The scattering length of the potential e^(−r) − e^(−4r) in the s wave, bounded by its Born series

In the continuum in three dimensions, H = −∇² + g v(r) (ħ = 1, mass ½), with v(r) = e^(−r) − e^(−4r). At zero energy and ℓ = 0 the radial function R approaches 1 − a/r. How tightly do N Born terms confine a at g = −1.37 and g = 40, and what changes with v multiplied by e^(−r)?

Bounds are rounded outwards (lower ones down, upper ones up), as is the limit on the eigenvalues x, but coefficients in formulas go to the nearest. Percentages, except shares of μ, come from the printed numbers.

Expand r R = Σ(−g)ⁿfₙ from the free solution f₀ = r. Later orders are bounded and solve −fₙ₊₁″ = v fₙ with fₙ₊₁(0) = 0. Then a = m₀g − m₁g² + m₂g³ − …, with mₙ = fₙ₊₁(∞).

v f₀ = r e^(−r) − r e^(−4r)
f₁ = 63/32 − (2 + r)e^(−r) + (1/32 + r/16)e^(−4r)
m₀ = 63/32 = 1.96875
v f₁ = 63e^(−r)/32 − (2 + r)e^(−2r) − 63e^(−4r)/32 + (65/32 + 17r/16)e^(−5r) − (1/32 + r/16)e^(−8r)
f₂ = 610929/512000 − 63e^(−r)/32 + (3/4 + r/4)e^(−2r) + 63e^(−4r)/512 − (393/4000 + 17r/400)e^(−5r) + (3/4096 + r/1024)e^(−8r)
m₁ = 610929/512000 ≈ 1.193221
v f₂ = 610929e^(−r)/512000 − 63e^(−2r)/32 + (3/4 + r/4)e^(−3r) − 610929e^(−4r)/512000 + 1071e^(−5r)/512 − (3393/4000 + 117r/400)e^(−6r) − 63e^(−8r)/512 + (50679/512000 + 1113r/25600)e^(−9r) − (3/4096 + r/1024)e^(−12r)
f₃ = 78145417/99532800 − 610929e^(−r)/512000 + 63e^(−2r)/128 − (11/108 + r/36)e^(−3r) + 610929e^(−4r)/8192000 − 1071e^(−5r)/12800 + (1261/48000 + 13r/1600)e^(−6r) + 63e^(−8r)/32768 − (166877/124416000 + 371r/691200)e^(−9r) + (11/1769472 + r/147456)e^(−12r)
m₂ = 78145417/99532800 ≈ 0.7851223
m₃ ≈ 0.5223336, m₄ ≈ 0.3481267, m₅ ≈ 0.2320923, m₆ ≈ 0.1547419

These are moments of a positive measure μ on the eigenvalues x of the Birman–Schwinger kernel K = √v (−∇²)⁻¹ √v, and a = ∫ g dμ/(1 + gx). Here Tr K = 15/16 = 0.9375 and Tr K² = 5913/12800 ≈ 0.46195, which exceeds each x², so 0 < x < 1/1.47. For g > −1.47, Jensen's inequality for dμ shows that (63g/32)/(1 + 67881g/112000) is below a for repulsion and above it for attraction. For x dμ it gives a ≤ 63g/32 − (610929g²/512000)/(1 + 0.657986g). For (1 − 1.47x)dμ, whose mean is (m₁ − 1.47m₂)/(m₀ − 1.47m₁) ≈ 0.182059, it gives a ≥ 0.293178g/(1 + 0.182059g) + 1.67557g/(1 + 100g/147). With m₀m₂ − m₁² ≈ 0.12193, m₀m₃ − m₁m₂ ≈ 0.091520 and m₁m₃ − m₂² ≈ 0.0068423, the two-point Gauss rule sharpens the first formula to (63g/32 + 0.284470g²)/(1 + 0.750573g + 0.0561153g²). Decimals are shown rounded, while these formulas, the Born sums and the bounds use unrounded ones. The tables use such rules for N moments, fixing nodes at the ends of the range as needed (Radau, Lobatto), and gaps are relative to a as found by direct integration.

At g = −1.37 the sector has no bound state, since 1.37 < 1.47:
N | Born sum | lower | upper | gap
1 | −2.697 | −39.7 | −2.6 | 132%
2 | −4.937 | −35.7 | −15.8 | 71%
3 | −6.956 | −34.3 | −25.4 | 32%
4 | −8.796 | −33.1 | −28.08 | 18%
5 | −10.48 | −29.4 | −28.1947 | 4.3%
6 | −12.01 | −28.275 | −28.20053 | 0.26%
7 | −13.41 | −28.2022 | −28.2006447 | 0.0055%
Direct integration (uncertified) gives −28.2006476, so the four-term sum misses by 69% and the Gauss rule by 0.43%.

At g = 40 the series diverges, its radius being below m₀/m₁ ≈ 1.650:
N | Born sum | lower | upper | gap
1 | 78.75 | 2.79 | 78.8 | 1570%
2 | −1830 | 3.11 | 11.08 | 165%
3 | 48420 | 3.79 | 8.87 | 105%
4 | −1289000 | 4.41 | 7.85 | 71%
5 | 3.436×10⁷ | 4.45 | 5.20 | 15%
6 | −9.163×10⁸ | 4.786 | 5.17 | 7.9%
7 | 2.444×10¹⁰ | 4.790 | 4.869 | 1.6%
Direct integration (uncertified) gives 4.843, so the upper bound has 87% of the slack at N = 4.

With v multiplied by e^(−r):
v f₀ = r e^(−2r) − r e^(−5r)
f₁ = 117/500 − (1/4 + r/4)e^(−2r) + (2/125 + r/25)e^(−5r)
m₀ = 117/500 = 0.234
v f₁ = 117e^(−2r)/500 − (1/4 + r/4)e^(−4r) − 117e^(−5r)/500 + (133/500 + 29r/100)e^(−7r) − (2/125 + r/25)e^(−10r)
f₂ = 894051/27440000 − 117e^(−2r)/2000 + (3/128 + r/64)e^(−4r) + 117e^(−5r)/12500 − (1221/171500 + 29r/4900)e^(−7r) + (3/12500 + r/2500)e^(−10r)
m₁ = 894051/27440000 ≈ 0.03258203
m₂ ≈ 0.004893758, m₃ ≈ 0.0007421492
Now Tr K = 21/100 = 0.21, so 0 < x < 1/4.7. For g > −4.7, 0.182492g/(1 + 0.118487g) + 0.0515079g/(1 + 10g/47) ≤ a ≤ 117g/500 − 0.0325820g²/(1 + 0.150198g). At g = −1.37 that is −0.39807 ≤ a ≤ −0.397576, around the integrated −0.39761816, a gap of 0.12% instead of 32%. The Gauss rule (117g/500 + 0.00722794g²)/(1 + 0.170128g + 0.00277505g²) gives a ≤ −0.39761787. Numerically, the largest x is 1/6.582 instead of 1/1.500, and its share of μ 90% instead of 89%.